A one-dimensional complex A₃BC with contact forces

The real line holds three bosons A of mass 4 and charge −1, one particle B of mass 4 and charge 1 and one particle C of mass 1 and charge −1. H = Σpᵢ²/2mᵢ + Σgᵢⱼδ(xᵢ − xⱼ) over ten pairs (ħ = 1), with the charges' products g(AA) = 1, g(AB) = −1, g(AC) = 1 and g(BC) = −1. Is A₃BC stable, and where is the bottom E of its spectrum?

Decimal bounds are rounded outwards (lower ones down, upper ones up). Percentages come from the printed bounds.

A pair of reduced mass μ has the cusp exp(−κ|x|), with κ = −μg: κ(AA) = −1 × 2 = −2, κ(AB) = 1 × 2 = 2, κ(AC) = −1 × 4/5 = −4/5 and κ(BC) = 1 × 4/5 = 4/5. So AB is bound at −½ × 2 × 1 = −1 and BC is bound at −½ × 4/5 × 1 = −2/5.

Hall–Post: the internal kinetic energy is the sum of the pairs' relative ones with weights (mᵢ + mⱼ)/17, and each weight divides that pair's energy. Dropping the AA and AC repulsion leaves E ≥ −3 × 1/(8/17) − (2/5)/(5/17) = −1547/200 = −7.7350.

Barta: E is at least the least Hψ/ψ of any positive ψ. The product ψ of the ten cusps cancels every δ, and decays in each gap at the rate a = Σκ of the pairs spanning it. With vᵢ = −∂ᵢ ln ψ/mᵢ, the ten orderings up to reflection have
ordering | a | v | Hψ/ψ = −Σ½mv²
AAABC | −14/5, −8/5, 18/5, −8/5 | 7/10, −3/10, −13/10, 13/10, −8/5 | −46/5
AAACB | −14/5, −8/5, 18/5, 34/5 | 7/10, −3/10, −13/10, −16/5, 17/10 | −386/25
AABAC | −14/5, −8/5, −14/5, −8/5 | 7/10, −3/10, 3/10, −3/10, −8/5 | −14/5
AABCA | −14/5, −8/5, −14/5, −14/5 | 7/10, −3/10, 3/10, 0, −7/10 | −58/25
AACAB | −14/5, −8/5, 0, 34/5 | 7/10, −3/10, −8/5, −17/10, 17/10 | −14
AACBA | −14/5, −8/5, 0, −14/5 | 7/10, −3/10, −8/5, 7/10, −7/10 | −22/5
ABAAC | −14/5, 0, −14/5, −8/5 | 7/10, −7/10, 7/10, −3/10, −8/5 | −22/5
ABACA | −14/5, 0, −14/5, −14/5 | 7/10, −7/10, 7/10, 0, −7/10 | −98/25
ACAAB | −14/5, −14/5, 0, 34/5 | 7/10, 0, −7/10, −17/10, 17/10 | −338/25
BAAAC | 34/5, 0, −14/5, −8/5 | −17/10, 17/10, 7/10, −3/10, −8/5 | −14
The least value, in AAACB, proves E ≥ −386/25 = −15.4400. The rate between AC and A₂B is −14/5, so ψ is not normalizable and is no trial state.

The v need not be a gradient. Squaring ∂ᵢ + mᵢvᵢ proves E ≥ −max Σ½mv² whenever the separation speeds of two neighbours, before and after their exchange, add up to at least −2g: −2 for AA, 2 for AB, −2 for AC and 2 for BC. The optimum rounds to this, with v reversed and negated in mirror images.
ordering | v | Σ½mv²
AAABC | 0, 0, −0.79, 0.71, 0.31 | 2.30445
AAACB | 0, 0, 0, −1.92, 0.48 | 2.304
AABAC | 0, −0.83, 0.16, 0.66, 0 | 2.3002
AABCA | −0.07, −0.73, 0.46, 1.11, 0.08 | 2.12765
AACAB | 0.01, 0.01, −0.72, −0.57, 0.73 | 1.9752
AACBA | −0.01, −0.13, −1.53, −0.11, 0.64 | 2.04785
ABAAC | −0.66, −0.18, 0.83, 0, 0 | 2.3138
ABACA | −0.7, −0.12, 0.72, 0.39, −0.01 | 2.12185
ACAAB | 0.02, −0.02, −0.08, −0.69, 0.76 | 2.1212
BAAAC | −0.76, 0.76, 0, 0, 0 | 2.3104
In AABAC, for instance, AA has 2 × (−0.83) = −1.66, AB has 0.99 + 1.01 = 2 with ABAAC, BA has 0.5 + 1.5 = 2 with AAABC and AC has −0.66 − 1.03 = −1.69 with AABCA. Hence E ≥ −2.3138.

For an upper bound, let the rate in a gap depend freely on the two groups that it separates: a = 0.13 for A–A₂BC, 5.2 for B–A₃C, 0.01 for C–A₃B, 1.7 for A₂–ABC, 2.9 for AB–A₂C, 0.91 for AC–A₂B and 3.8 for BC–A₃.
ordering | probability | v | Σ½mv² | contacts Σga
AAABC | 0.1204 | −0.0325, −0.3925, −0.525, 0.9475, 0.01 | 2.657 | 0.13 + 1.7 − 3.8 − 0.01 = −1.98
AAACB | 0.0002 | −0.0325, −0.3925, −0.525, −1.4, 1.3 | 5.221 | 0.13 + 1.7 + 3.8 − 5.2 = 0.43
AABAC | 0.5028 | −0.0325, −0.3925, 0.1975, 0.225, 0.01 | 0.4895 | 0.13 − 1.7 − 0.91 + 0.01 = −2.47
AABCA | 0.0387 | −0.0325, −0.3925, 0.1975, 0.78, 0.0325 | 0.6946 | 0.13 − 1.7 − 0.91 + 0.13 = −2.35
AACAB | 0.0003 | −0.0325, −0.3925, −1.2, −0.575, 1.3 | 5.071 | 0.13 + 1.7 + 2.9 − 5.2 = −0.47
AACBA | 0.0121 | −0.0325, −0.3925, −1.2, 0.6925, 0.0325 | 1.991 | 0.13 + 1.7 − 2.9 − 0.13 = −1.2
ABAAC | 0.2948 | −0.0325, −0.6925, 0.4975, 0.225, 0.01 | 1.558 | −0.13 − 2.9 + 0.91 + 0.01 = −2.11
ABACA | 0.0227 | −0.0325, −0.6925, 0.4975, 0.78, 0.0325 | 1.763 | −0.13 − 2.9 + 0.91 + 0.13 = −1.99
ACAAB | 0.0006 | −0.0325, −0.78, −0.4975, −0.575, 1.3 | 4.843 | 0.13 + 0.91 + 2.9 − 5.2 = −1.26
BAAAC | 0.0074 | −1.3, 0.575, 0.4975, 0.225, 0.01 | 4.638 | −5.2 + 2.9 + 0.91 + 0.01 = −1.38
The unrounded entries give E ≤ −1.1080, and sums of 3, 8 and 24 such functions, with identical particles told apart and then symmetrized, give −1.2032, −1.2624 and −1.3310 (3.1 s).

Against E ≤ −1.3310, relative gaps are 481% for Hall–Post, 1060% for Barta and 73% for the unrounded v, whose bound is −2.3071 (30 ms). Dropping the AA repulsion lowers that to −3.380. Dropping the AC repulsion lowers that to −2.622.

The same bound on the fragments gives thresholds of at least −2.2944 for C + A₃B, at least −1.8185 for A + A₂BC, at least −1.7778 for AC + A₂B, at least −1.1393 for A₂ + ABC, −1 for AB + A₂C, −2/5 for BC + A₃ and 0 for B + A₃C. The upper bound is not below the value for C + A₃B, so stability is left open.